A sum of squares for the ionic Hubbard model on the complete bipartite graph of 2 + 4 sites

The operator cᵢσ removes an electron of spin σ, with nᵢσ = c†ᵢσcᵢσ and nᵢ = nᵢ↑ + nᵢ↓. Summing over both spins, over all sites and over the bonds 1–3, 1–4, 1–5, 1–6, 2–3, 2–4, 2–5, 2–6, H = −Σ t(c†ᵢσcⱼσ + h.c.) + Σ U nᵢ↑nᵢ↓ + Σ ε nᵢ. There are N particles. Enclose the lowest eigenvalue E₀ for
  t = 1; U = 1; ε = −1 on sites 1, 2 and 0 elsewhere; N = 6

Bounds are rounded outwards (lower ones down, upper ones up). Percentages come from the rounded numbers as printed.

The aim is to write the energy as a constant plus squares A†A, whose means cannot be negative. H is unchanged by complex conjugation, ↑ ↔ ↓ and the site permutations (3 4 5 6), (1 2) and (3 4). Average the ground state over the group that these generate, and write ≃ between operators that then have equal means. Then H ≃ −4n₁↑ − 32c†₁↑c₃↑ + 2n₁↑n₁↓ + 4n₃↑n₃↓. Take
  A₁ = 3c₁↑ + 3c₂↑ − 2c₃↑ − 2c₄↑ − 2c₅↑ − 2c₆↑
    A₁†A₁ = 9n₁↑ + 9n₂↑ + 4n₃↑ + 4n₄↑ + 4n₅↑ + 4n₆↑ + (9c†₁↑c₂↑ − 6c†₁↑c₃↑ − 6c†₁↑c₄↑ − 6c†₁↑c₅↑ − 6c†₁↑c₆↑ − 6c†₂↑c₃↑ − 6c†₂↑c₄↑ − 6c†₂↑c₅↑ − 6c†₂↑c₆↑ + 4c†₃↑c₄↑ + 4c†₃↑c₅↑ + 4c†₃↑c₆↑ + 4c†₄↑c₅↑ + 4c†₄↑c₆↑ + 4c†₅↑c₆↑ + h.c.) ≃ 18n₁↑ + 16n₃↑ + 18c†₁↑c₂↑ − 96c†₁↑c₃↑ + 48c†₃↑c₄↑
  A₂ = c†₂↑ − n₂↓c†₂↑
    A₂†A₂ = 1 − n₂↑ − n₂↓ + n₂↑n₂↓ ≃ 1 − 2n₁↑ + n₁↑n₁↓
  A₃ = 3c†₁↑ + 3c†₂↑ + 2c†₃↑ + 2c†₄↑ + 2c†₅↑ + 2c†₆↑
    A₃†A₃ = 34 − 9n₁↑ − 9n₂↑ − 4n₃↑ − 4n₄↑ − 4n₅↑ − 4n₆↑ − (9c†₁↑c₂↑ + 6c†₁↑c₃↑ + 6c†₁↑c₄↑ + 6c†₁↑c₅↑ + 6c†₁↑c₆↑ + 6c†₂↑c₃↑ + 6c†₂↑c₄↑ + 6c†₂↑c₅↑ + 6c†₂↑c₆↑ + 4c†₃↑c₄↑ + 4c†₃↑c₅↑ + 4c†₃↑c₆↑ + 4c†₄↑c₅↑ + 4c†₄↑c₆↑ + 4c†₅↑c₆↑ + h.c.) ≃ 34 − 18n₁↑ − 16n₃↑ − 18c†₁↑c₂↑ − 96c†₁↑c₃↑ − 48c†₃↑c₄↑
Let W = A₁†A₁ + 12A₂†A₂ + A₃†A₃, and compare it with the energy term by term:
operator | coefficient in W | in 6H
c†₁↑c₃↑ | −96 − 96 = −192 | −192
n₁↑n₁↓ | 12 | 12
n₃↑n₃↓ | 0 | 24
n₁↑ | 18 + 12·(−2) − 18 = −24 | −24
c†₁↑c₂↑ | 18 − 18 = 0 | 0
n₃↑ | 16 − 16 = 0 | 0
c†₃↑c₄↑ | 48 − 48 = 0 | 0
1 | 12 + 34 = 46 | 0
So 6H ≃ W − 46 + 24n₃↑n₃↓. As ⟨W⟩ ≥ 0 and products of n's have means in [0, 1] and the other terms in [−½, ½], E₀ ≥ −23/3 ≥ −7.6667.

For an upper bound, fill the orthogonal orbitals (3, 0, 0, 2, 0, 2), (0, 3, 2, 0, 2, 0) and (−4, 4, −3, 3, −3, 3) with both spins. Then γᵢⱼ = ⟨c†ᵢcⱼ⟩ for one spin is the sum of vᵢvⱼ/|v|² over the orbitals v, so γ₁₁ = γ₂₂ = 13/17, γ₃₃ = γ₄₄ = γ₅₅ = γ₆₆ = 25/68, γ₁₃ = γ₁₄ = γ₁₅ = γ₁₆ = γ₂₃ = γ₂₄ = γ₂₅ = γ₂₆ = 3/17. By Wick's theorem, ⟨nᵢnⱼ⟩ = γᵢᵢγⱼⱼ − γᵢⱼ², without the last term for opposite spins, so ⟨n₁↑n₁↓⟩ = ⟨n₂↑n₂↓⟩ = 169/289, ⟨n₃↑n₃↓⟩ = ⟨n₄↑n₄↓⟩ = ⟨n₅↑n₅↓⟩ = ⟨n₆↑n₆↓⟩ = 625/4624. This gives −32·(3/17) = −96/17 from the hopping, 2·(169/289) + 4·(625/4624) = 1977/1156 from the interaction and −4·(13/17) = −52/17 from the site terms. So ⟨H⟩ = −8087/1156 ≤ −6.9956.

Hence −7.6667 ≤ E₀ ≤ −6.9956, a gap of 12% of the energy that the trial state gains by hopping (5.647). Numerically (uncertified) E₀ ≈ −7.3111, so the lower bound has 53% of the slack.